Slowest relaxation of a stirred mixture of 4 species

N particles react by
A + C ⇌ A + D, k = 1 forward, 1 back
A + C ⇌ 2B, k = 9 forward, 1 back
B + C ⇌ B + D, k = 2 forward, 2 back
2C ⇌ C + D, k = 1 forward, 1 back
2C ⇌ 2D, k = 1 forward, 1 back
C + D ⇌ 2D, k = 2 forward, 2 back
at rates k·nn′/N, or k·n(n − 1)/N for like reactants. Bound the master equation's least nonzero decay rate Δ, over all compositions, as N → ∞.

All bounds are rounded outwards (lower ones down, upper ones up). The percentage width comes from the printed bounds.

Write dp/dt = −Hp/N. Detailed balance holds at A:B:C:D = 1:3:1:1, so H is similar to a sum of positive terms hᵢⱼ, one for each pair of particles. It conserves n(B) + 2n(C) + 2n(D). Two particles: H = [[10,−1,−2], [−1,1,0], [−9,0,2]] on AC,AD,BB; H = [[2,−2], [−2,2]] on BC,BD; H = [[4,−1,−2], [−2,3,−4], [−2,−2,6]] on CC,CD,DD; and H = 0 on any other pair. So a pair term has norm at most 11.909.

Upper bounds. The fractions obey a′ = −9ac + b², b′ = 18ac − 2b², c′ = −10ac + ad + b² − 2bc + 2bd − 3c² − cd + 4d², d′ = ac − ad + 2bc − 2bd + 3c² + cd − 4d². Near an equilibrium, linear observables are eigenfunctions up to an error of order 1/√N, so each nonzero eigenvalue x of the linearized dynamics is at least Δ. Among the species present, its matrix is minus the Jacobian. For absent species it is instead minus the rate matrix of one such particle in that background, which counts as lost when a reaction leaves two of them. A search for equilibria with low x gave these examples. By composition A:B:C:D,
1:0:0:0 has [[0,0,0,0], [0,0,0,0], [0,0,10,−1], [0,0,−1,1]], x²(x² − 11x + 9) = 0, so Δ ≤ (11 − √85)/2 ≤ 0.890228.
0:0:1:1 has [[9,0,0,0], [0,0,0,0], [0,0,7,−7], [0,0,−7,7]]/2, x²(2x − 9)(x − 7) = 0, so Δ ≤ 9/2.
36:18:1:1 has [[9,−36,324,0], [−18,72,−648,0], [9,−36,403,−79], [0,0,−79,79]]/56, x²(1568x² − 15764x + 19197) = 0, so Δ ≤ 1.418.
1:3:1:1 has [[9,−6,9,0], [−18,12,−18,0], [9,−6,23,−14], [0,0,−14,14]]/6, x²(6x² − 58x + 119) = 0, so Δ ≤ (29 − √127)/6 ≤ 2.956.
1:6:4:4 has [[36,−12,9,0], [−72,24,−18,0], [36,−12,50,−41], [0,0,−41,41]]/15, x²(75x² − 755x + 1763) = 0, so Δ ≤ 3.682.

Lower bounds. H² sums products of pair terms that coincide (≥ 0), share one particle (T) or are disjoint (R ≥ 0). If T + tR ≥ κH for n particles and some fixed t, averaging over the n-subsets of N particles gives T + tR(n − 3)/(N − 3) ≥ κH(N − 2)/(n − 2). For large N the left side is at most H², so Δ ≥ κ/(n − 2). For n = 3, κ is the least generalized eigenvalue away from the zero mode. On the classes of connected states on which H acts:
AAC,AAD,ABB: H = [[20,−2,−2], [−2,2,0], [−18,0,2]], T = [[202,−22,−20], [−22,4,2], [−180,18,18]], κ² − 11κ + 9 = 0, κ = (11 − √85)/2
ABC,ABD,BBB: H = [[12,−3,−6], [−3,3,0], [−9,0,6]], T = [[80,−26,−36], [−26,8,12], [−54,18,24]], 3κ² − 20κ − 4 = 0, κ = (10 − 4√7)/3
ACC,ACD,ADD,BBC,BBD: H = [[24,−2,−2,−2,0], [−4,14,−6,0,−2], [−2,−3,8,0,0], [−18,0,0,6,−4], [0,−9,0,−4,6]], T = [[364,−56,−36,−36,12], [−112,100,−70,14,−16], [−36,−35,34,4,4], [−324,63,36,50,−32], [108,−72,36,−32,32]], 127κ⁴ − 3374κ³ + 23586κ² − 29942κ − 81036 = 0, κ = −1.249
BCC,BCD,BDD: H = [[8,−3,−2], [−6,7,−8], [−2,−4,10]], T = [[48,−26,4], [−52,64,−76], [4,−38,72]], 19κ² − 268κ + 860 = 0, κ = 4.937
CCC,CCD,CDD,DDD: H = [[12,−2,−2,0], [−6,10,−6,−6], [−6,−6,12,−12], [0,−2,−4,18]], T = [[102,−26,−20,36], [−78,100,−58,−48], [−60,−58,154,−228], [36,−16,−76,240]], κ³ − 32κ² + 323κ − 1024 = 0, κ = 6.557
That proves nothing.
For n = 4, t = 1, κ is the least generalized eigenvalue away from the zero mode. On the worst classes of connected states on which H acts:
AAAC,AAAD,AABB: H = [[30,−3,−2], [−3,3,0], [−27,0,2]], T + R = [[606,−66,−40], [−66,12,4], [−540,54,36]], κ² − 22κ + 36 = 0, κ = 11 − √85
AABC,AABD,ABBB: H = [[22,−4,−6], [−4,4,0], [−18,0,6]], T + R = [[362,−74,−96], [−74,20,18], [−288,54,78]], 2κ² − 36κ + 49 = 0, κ = (18 − √226)/2
AACC,AACD,AADD,ABBC,ABBD,BBBB: H = [[44,−3,−2,−2,0,0], [−6,25,−8,0,−2,0], [−2,−4,10,0,0,0], [−36,0,0,16,−5,−12], [0,−18,0,−5,7,0], [0,0,0,−9,0,12]], T + R = [[1532,−174,−68,−96,16,24], [−348,450,−192,20,−40,0], [−68,−96,80,4,6,0], [−1728,180,72,304,−88,−192], [288,−360,108,−88,70,48], [324,0,0,−144,36,120]], κ = 1.321
ABCC,ABCD,ABDD,BBBC,BBBD: H = [[28,−4,−2,−6,0], [−8,18,−10,0,−6], [−2,−5,12,0,0], [−18,0,0,12,−6], [0,−9,0,−6,12]], T + R = [[652,−152,−24,−168,60], [−304,304,−214,78,−108], [−24,−107,130,12,24], [−504,117,36,198,−120], [180,−162,72,−120,144]], 141κ⁴ − 7378κ³ + 122418κ² − 713356κ + 908444 = 0, κ = 1.741
ACCC,ACCD,ACDD,ADDD,BBCC,BBCD,BBDD: H = [[42,−3,−2,0,−2,0,0], [−9,31,−8,−6,0,−2,0], [−6,−8,24,−15,0,0,−2], [0,−2,−5,21,0,0,0], [−27,0,0,0,14,−5,−2], [0,−18,0,0,−10,13,−12], [0,0,−9,0,−2,−6,16]], T + R = [[1434,−186,−92,48,−88,16,8], [−558,800,−332,−144,36,−64,40], [−276,−332,536,−498,16,26,−56], [48,−48,−166,378,0,4,8], [−1188,162,72,0,228,−104,16], [432,−576,234,108,−208,254,−264], [108,180,−252,108,16,−132,248]], κ = 2.354
So Δ ≥ 0.660.

Lower bounds on Δ as n grows. Knabe's version uses only the n-particle gap ε and the pair term's norm, and the other columns are κ/(n − 2):
n | largest matrix | gap ε of H ≥ | Knabe (ε − 11.909)/(n − 2) | t = 0 | t = 1 | t = 100 | seconds
3 | 5 | 2 | none | fails (≈ −1.2) | fails (≈ −1.2) | fails (≈ −1.2) | 0.02
4 | 7 | 2.896 | none | 0.564 | 0.660 | 0.741 | 0.06
5 | 9 | 3.79 | none | 0.890227 | 0.890227 | 0.890227 | 0.08
7 | 15 | 5.574 | none | 0.890227 | 0.890227 | 0.890227 | 0.1
10 | 26 | 8.247 | none | 0.890227 | 0.890227 | 0.890227 | 0.2
15 | 51 | 12.7 | 0.0608 | 0.890227 | 0.890227 | 0.890227 | 0.4
25 | 126 | 21.6 | 0.421 | 0.890227 | 0.890227 | 0.890227 | 2

So 0.890227 ≤ Δ ≤ 0.890228, a width of under 0.001% of the upper bound. A worst state (uncertified) at n = 25, t = 100 has mean composition 96:<1:≈0:4%, against 100:0:0:0% for the best equilibrium above.